Sums of squares for a spin-½ chain with XXX, YYZ and YY terms

Each site n ∈ ℤ has a spin ½, with Pauli matrices Xₙ, Yₙ, Zₙ, and

H = Σₙ [XₙXₙ₊₁Xₙ₊₂ − 1.5 YₙYₙ₊₁Zₙ₊₂ + YₙYₙ₊₁].

Bound the ground-state energy per site, e, by writing H as a constant plus squares.

Bounds are rounded outwards (lower ones down, upper ones up). Gaps come from the printed numbers.

Term by term, e ≥ −3.5. Anticommuting terms do better: (X₁X₂X₃ − 1.5Y₁Y₂Z₃ + Y₃Y₄)² = 4.25, so e ≥ −√4.25 ≥ −2.062.

A square A†A has a nonnegative mean, and a Pauli string's lies in [−1, 1]. Write ≃ for equality once summed over translates.
A = Z₂X₃ + 2X₁X₂X₃ + 2Y₂Y₃Z₄ has A†A = 9 + 4X₂Z₃Z₄ − 8X₁Z₂Z₃Z₄ ≃ 9 + 4X₁Z₂Z₃ − 8X₁Z₂Z₃Z₄.
B = 5 + 3Z₂ + 2Y₂Y₃ + 2X₁X₂X₃ − 2Y₁Y₂Z₃ has B†B = 46 + 30Z₂ + 20Y₂Y₃ + 20X₁X₂X₃ − 8X₁Z₂Z₃ − 20Y₁Y₂Z₃ ≃ 46 + 30Z₁ + 20Y₁Y₂ + 20X₁X₂X₃ − 8X₁Z₂Z₃ − 20Y₁Y₂Z₃.
C = 10 + 5Y₃Y₄ + 5X₁X₂X₃ − 5Y₁Y₂Z₃ − Y₂Y₃Z₄ − 2Y₃Y₄Z₅ has C†C = 180 − 20Z₅ + 100Y₃Y₄ + 100X₁X₂X₃ − 100Y₁Y₂Z₃ − 20Y₂Y₃Z₄ − 40Y₃Y₄Z₅ + 10X₁Z₂Z₃Z₄ ≃ 180 − 20Z₁ + 100Y₁Y₂ + 100X₁X₂X₃ − 160Y₁Y₂Z₃ + 10X₁Z₂Z₃Z₄.
The summand of H is then ≃ 0.0108 A†A + 0.0058 B†B + 0.00865 C†C − 1.921 − 0.001 Z₁ + 0.019 Y₁Y₂ + 0.019 X₁X₂X₃ + 0.0032 X₁Z₂Z₃ − 0.0001 X₁Z₂Z₃Z₄, so e ≥ −1.9633, after subtracting the sizes of the leftover strings.

Matrix-product states of bond dimension χ give e ≤ −1.492 (χ = 2), −1.568 (χ = 4), −1.577 (χ = 8), −1.579 (χ = 16) and −1.583 (χ = 32). From its unrounded means, the best has ⟨A†A⟩ = 6.4, ⟨B†B⟩ = 12.4 and ⟨C†C⟩ = 25.145. With their weights these contribute 0.069 + 0.072 + 0.218 = 0.359 to its excess of about 0.380 over −1.9633, and the leftover strings the rest. The best product state found has −1.344, which puts the correlation energy at about 0.239. Gaps to −1.583 below are fractions of that.

A semidefinite program finds the best squares built from all strings, of limited length, in a window of sites, with leftover terms of H bounded by their size:

most factors | most sites spanned | window | strings | e ≥ | gap | time
1 | 1 | 4 | 13 | −3.5 | 802% | 0.02 s
1 | 1 | 12 | 37 | −3.5 | 802% | 0.03 s
2 | 2 | 4 | 40 | −2.225 | 269% | 0.04 s
2 | 2 | 10 | 112 | −2.073 | 205% | 0.5 s
2 | 3 | 6 | 100 | −1.814 | 97% | 0.3 s
3 | 3 | 4 | 112 | −1.857 | 115% | 0.2 s
3 | 3 | 6 | 208 | −1.698 | 48% | 2 s
2 | 3 | 10 | 184 | −1.797 | 90% | 2 s

So −1.698 ≤ e ≤ −1.583. The lower bound comes from the row (3, 3, 6), by a separate certificate that is not printed. The row (2, 3, 6) falls from −1.814 to −1.875 when the squares may not use YₙZₙ₊₁ anywhere, −1.850 without XₙZₙ₊₁, −1.850 without YₙYₙ₊₂, −1.848 without XₙYₙ₊₂, −1.841 without YₙXₙ₊₁, −1.840 without ZₙZₙ₊₁, −1.829 without XₙYₙ₊₁ and −1.828 without YₙYₙ₊₁. Other strings, which it uses no more than these, were not tested.

uncertified mean | best row's optimum | trial state
XₙXₙ₊₁Xₙ₊₂ | −0.573 | −0.451
YₙYₙ₊₁Zₙ₊₂ | 0.356 | 0.348
YₙYₙ₊₁ | −0.590 | −0.610
Zₙ | −0.234 | −0.255
XₙZₙ₊₁Zₙ₊₂ | −0.340 | −0.281
XₙZₙ₊₁Zₙ₊₂Zₙ₊₃ | 0.240 | 0.186